11 repelling beads joined by 16 springs

Classical beads a to k move in three dimensions. Each of the springs ab, aj, bc, be, bj, cd, cf, de, dg, dh, ef, gh, gi, gk, ij, jk has the energy r²/2, and each of the 55 pairs of beads adds 1/r, r being their distance. Springs can cross. Enclose the lowest energy E₀.

Bounds are rounded outwards (lower ones down, upper ones up), the best c down, and energies in other dimensions up. Unless stated otherwise, gaps come from the printed bounds.

For any w > 0, 1/r ≥ m(w) − wr²/2 with m = (3/2)w^(1/3), and equality at w = 1/r³. Giving each pair a weight w leaves Σ m(w) plus a quadratic form in the positions, with the matrix Ω = L − L(w), where L is the springs' graph Laplacian and L(w) that of the weights. So Ω ⪰ 0 proves E₀ ≥ Σ m(w).

Equal weights. The degrees are 2, 4, 3, 4, 3, 2, 4, 2, 2, 4, 2, and det(λ − L) = λ(λ − 1)(λ − 2)(λ − 3)²(λ − 4)(λ − 5)(λ² − 6λ + 4)(λ² − 8λ + 11). Its lowest nonzero root, 0.7639, must cover the eigenvalue 11w of L(w), so w = 0.06944 (rounded down) and E₀ ≥ 33.90.

Paths. There are 16, 22, 14, 3 pairs at graph distances D = 1, 2, 3, 4. Try w = c/D³. By Cauchy–Schwarz a pair's r² is at most D times the sum of r² along a shortest path, so it loads each spring there by c/D², shared equally among such paths. The loads, divided by c, are
bj dg: 1 + 4/4 + 4/9 + 1/16 = 2.5069
bc be cd de: 1 + (10/3)/4 + (7/2)/9 + (3/4)/16 = 2.2691
gi gk ij jk: 1 + 3/4 + (5/2)/9 + (3/4)/16 = 2.0747
ab dh: 1 + 2/4 + 2/9 + (1/2)/16 = 1.7535
aj gh: 1 + 2/4 + 1/9 + (1/2)/16 = 1.6424
cf ef: 1 + (4/3)/4 + 2/9 + 1/16 = 1.6181
Loads up to 1 keep Ω ⪰ 0, so c ≈ 0.3989. The unrounded c gives m ≈ 1.1042, 0.5521, 0.3681, 0.2760 and E₀ ≥ 35.79. Testing Ω directly allows c = 0.5242, for 39.20.

Free weights. E is convex in the Gram matrix of the beads, so its minimum in 10 dimensions is easy to find, and its unrounded distances give the best w, here rounded down.
pairs | D | r | w | m | r in 3D
ab dh | 1 | 1.231 | 0.536 | 1.2185 | 1.23
aj gh | 1 | 1.188 | 0.597 | 1.2630 | 1.19
bc be cd de | 1 | 1.398 | 0.365 | 1.0720 | 1.40
bj dg | 1 | 1.447 | 0.33 | 1.0366 | 1.45
cf ef | 1 | 1.185 | 0.601 | 1.2659 | 1.18
gi gk ij jk | 1 | 1.330 | 0.425 | 1.1278 | 1.33
ac ae ch eh | 2 | 2.571 | 0.0588 | 0.5833 | 2.57
ai ak hi hk | 2 | 2.427 | 0.0699 | 0.6179 | 2.43
bd | 2 | 1.897 | 0.146 | 0.7898 | 1.90
bf df | 2 | 2.119 | 0.105 | 0.7077 | 2.12
bi bk di dk | 2 | 2.403 | 0.072 | 0.6240 | 2.40
ce | 2 | 1.137 | 0.68 | 1.3190 | 1.13
cg cj eg ej | 2 | 2.550 | 0.0603 | 0.5882 | 2.55
gj | 2 | 1.872 | 0.152 | 0.8005 | 1.87
ik | 2 | 1.367 | 0.391 | 1.0969 | 1.36
ad bh | 3 | 2.960 | 0.0385 | 0.5065 | 2.96
af fh | 3 | 3.278 | 0.0284 | 0.4576 | 3.28
ag hj | 3 | 2.926 | 0.0399 | 0.5126 | 2.93
bg dj | 3 | 2.376 | 0.0745 | 0.6312 | 2.38
ci ck ei ek | 3 | 3.086 | 0.034 | 0.4859 | 2.96–3.21
fg fj | 3 | 3.471 | 0.0239 | 0.4321 | 3.47
ah | 4 | 3.821 | 0.0179 | 0.3924 | 3.82
fi fk | 4 | 4.053 | 0.015 | 0.3699 | 4.06
Ω has the diagonal 0.485, 1.896, 0.683, 1.896, 0.683, 0.453, 1.812, 0.485, 0.392, 1.812, 0.392, and exact elimination finds only the positive pivots 0.485, 1.45, 0.445, 1.15, 0.006, 0.05, 1.36, 0.002, 0.003, 0.002. So E₀ ≥ 41.598. Weights of 14 digits (0.01 s) give 41.6108, and with the best of 150 descents in 3D,
41.6108 ≤ E₀ ≤ 41.6141.

Relative to the upper bound, the gap is 19% with equal weights, 14% with paths, 5.8% with the best c and 0.0079% with free weights. The relaxed optimum spans 4 dimensions (numerically), with Σx² = 16.9, 10.8, 0.935, 0.646 along its principal axes. The trial has Σx² = 17.0, 10.8, 1.57. Of the gap, from unrounded values, 0.1% is the quadratic form Ω, and the tangents lose 99.9%, led by the row of ci (99.3%). The best energies found in 1D (57.2130) and in 2D (42.4582) obey the same bound.